An acceptor in a spherical valence band under uniaxial strain

The Luttinger parameters are γ₁ = 1 and γ₂ = γ₃ = 0.3. With spin-3/2 matrices J, in effective atomic units, H = 0.875p² − 0.3(p·J)² − 0.25J_z² − 1/r. Enclose E, the lowest level with F_z = L_z + J_z = 3/2 and even parity, in the 3D continuum.

Bounds are rounded outwards (lower ones down, upper ones up), and each ε up to which W ≥ 0 is proved is rounded down. Gaps and percentages come from the printed numbers.

The bands' inverse masses are 0.4 and 1.6. At p = 0 the states J_z = 3/2, 1/2, −1/2, −3/2 have energies −0.5625, −0.0625, −0.0625 and −0.5625, so the lowest edge is E₀ = −0.5625. The kinetic energy is ½p·Gp for a 12×12 matrix G, whose symmetric choice has eigenvalues −0.2 (×4), 1.3 (×6) and 2.5 (×2). The momenta commute, so 0.6iε_abc J_c can be added to G_ab for free, which makes them 0.4 (×10) and 4 (×2).

The kinetic energy is at least 0.2p², and the sector's lowest Coulomb level has n = 1, so E ≥ −1/(2·0.4·1²) − 0.5625 ≥ −1.8125. From above, the trial function e^(−λr) with nℓ, m, spin = 1s, 0, 3/2 has ⟨H⟩ = 0.5λ² − λ − 0.5625, and λ = 1 gives E ≤ −1.0625.

To prove E ≥ ε, show that H − ε has no negative eigenvalue. For a share t of the kinetic energy, write H − ε = [t(p² + λ²)/2 − 1/r] + W. The bracket is diagonal in the Sturmians, which are Coulomb functions with the common exponent λ and ⟨1/r⟩ = 1. Its entries are tλn − 1, with n = radial nodes + ℓ + 1, so only the first few are negative. W is a sum of squares ‖Xψ‖². Projecting each Xψ on a few Sturmians can only lower it, and leaves a finite matrix (Bazley–Fox).

Take t = 0.39, λ = 2.05 and ε = −1.382, so that W = ½p·(G − 0.39)p + diag(0.0000125, 0.5000125, 0.5000125, 0.0000125). Drop the last term, which is positive. Let c₁ to c₁₀ be ψ's coefficients on (nℓ, m, spin) = (1s, 0, 3/2), (2s, 0, 3/2), (3s, 0, 3/2), (3d, 2, −1/2), (3d, 1, 1/2), (3d, 0, 3/2), (4s, 0, 3/2), (4d, 2, −1/2), (4d, 1, 1/2), (4d, 0, 3/2). The bracket is nonnegative on all others, and on these it gives
  −0.2005c₁² + 0.599c₂² + 1.3985c₃² + 1.3985c₄² + 1.3985c₅² + 1.3985c₆² + 2.198c₇² + 2.198c₈² + 2.198c₉² + 2.198c₁₀².
Projected on n ≤ 3, the term in p·(G − t)p adds
  0.5627(c₁ + (√2/3)c₂ − (√3/3)c₃ + (40√3/61)c₄ − (40√3/61)c₅ + (20√6/61)c₆ − (1/3)c₇ + (20√2/61)c₈ − (20√2/61)c₉ + (20/61)c₁₀)²
  + 0.6253(c₂ − (√2/2)c₇ + (60/61)c₈ − (60/61)c₉ + (30√2/61)c₁₀)²
  + 0.02440(c₄ − (60/121)c₅ + (30√2/121)c₆ + (√6/6)c₈ − (10√6/121)c₉ + (10√3/121)c₁₀)²
  + 0.01840(c₅ − 0.2344c₆ + (√6/6)c₉ − 0.09569c₁₀)²
  + 0.01434(c₆ + (√6/6)c₁₀)²
  + 0.02033(c₈ − (60/121)c₉ + (30√2/121)c₁₀)²
  + 0.01533(c₉ − 0.2344c₁₀)²
  + 0.01195(c₁₀)².
The sum has the diagonal 0.362, 1.35, 1.59, 2.15, 2.15, 1.78, 2.57, 2.95, 2.95, 2.58. Eliminating c₁₀ down to c₁ gives the pivots 2.58, 2.84, 2.70, 2.41, 1.75, 1.96, 1.80, 1.48, 0.959, 0.023. With no negative pivots, E ≥ −1.382.

Now every square is projected on n ≤ N + 1 and ℓ ≤ max ℓ + 1. The upper bound is Rayleigh–Ritz's on n ≤ N, with its own λ, and both are checked in interval arithmetic.
N | max ℓ | functions | λ | t | lower | upper | gap/binding | seconds, given λ
1 | 0 | 1 | 2 | 0.39 | −1.365 | −1.06 | 0.43 | 0.09
2 | 1 | 2 | 1.9 | 0.398 | −1.302 | −1.06 | 0.34 | 0.09
3 | 2 | 6 | 1.9 | 0.39 | −1.280 | −1.247 | 0.047 | 0.08
5 | 4 | 18 | 1.9 | 0.39 | −1.2701 | −1.2622 | 0.011 | 0.1
7 | 5 | 34 | 1.9 | 0.39 | −1.2675 | −1.26430 | 0.0046 | 0.1
10 | 6 | 74 | 1.9 | 0.38 | −1.2662 | −1.26492 | 0.0018 | 0.2
14 | 7 | 122 | 1.9 | 0.38 | −1.26559 | −1.265094 | 7.1e-4 | 0.2
20 | 8 | 242 | 1.9 | 0.38 | −1.26531 | −1.265129 | 2.6e-4 | 0.4
28 | 10 | 442 | 1.9 | 0.38 | −1.265205 | −1.265136 | 9.8e-5 | 0.7
36 | 12 | 698 | 1.9 | 0.38 | −1.265171 | −1.265137 | 4.8e-5 | 2
The binding energy obeys 0.702637 ≤ E₀ − E ≤ 0.702671, and relative gaps use its lower end. The earlier lower bounds fall short of the best upper one by 78% (heaviest mass) and 17% (the worked projection).

Keeping only the lowest angular momenta, at N = 20 and the same λ, with t searched afresh:
max ℓ | its weight in ψ at N = 36 (uncertified) | lower | upper
0 | 0.8858 | −1.327 | −1.06
2 | 0.1139 | −1.26541 | −1.26462
4 | 2.4e-4 | −1.26531 | −1.265129
6 | 4.1e-7 | −1.26531 | −1.265129

At N = 20 and λ = 1.9, a small t leaves more Sturmians with tλn < 1, and a large t makes W ≥ 0 fail sooner:
t | 1/(tλ) | W ≥ 0 is proved up to ε = | lower
0.04 | 13.2 | −0.6347 | none found
0.1 | 5.26 | −0.7430 | −1.2672
0.2 | 2.63 | −0.9235 | −1.26584
0.38 | 1.39 | −1.2484 | −1.26531

The best Ritz function's moments (uncertified), with the first trial's in brackets, are ⟨1/r⟩ ≈ 1.48 (1.00), ⟨r⟩ ≈ 1.07 (1.50), ⟨p²⟩ ≈ 2.80 (1.00), ⟨J_z⟩ ≈ 1.39 (1.50) and ⟨J_z²⟩ ≈ 2.10 (2.25).

Other levels, bounded the same way:
sector | level | lower | upper | level − E ≥ | ≤
F_z = 1/2, even | 1 | −0.90435 | −0.90407 | 0.36078 | 0.36111
F_z = 3/2, odd | 1 | −0.78367 | −0.78366 | 0.48146 | 0.48152
F_z = 1/2, odd | 1 | −0.70928 | −0.70927 | 0.55585 | 0.55591

The sector's lowest level of H + gJ_z² is concave in g, and its slope is the mean ⟨J_z²⟩. So the chords between lower bounds at ±g and E ≤ −1.265137 enclose that mean.
g | lower at g | lower at −g | mean ≥ | ≤
0.07 | −1.118787 | −1.412970 | 2.090 | 2.112
0.007 | −1.250464 | −1.279892 | 2.096 | 2.108
0.0008 | −1.263489 | −1.266853 | 2.060 | 2.145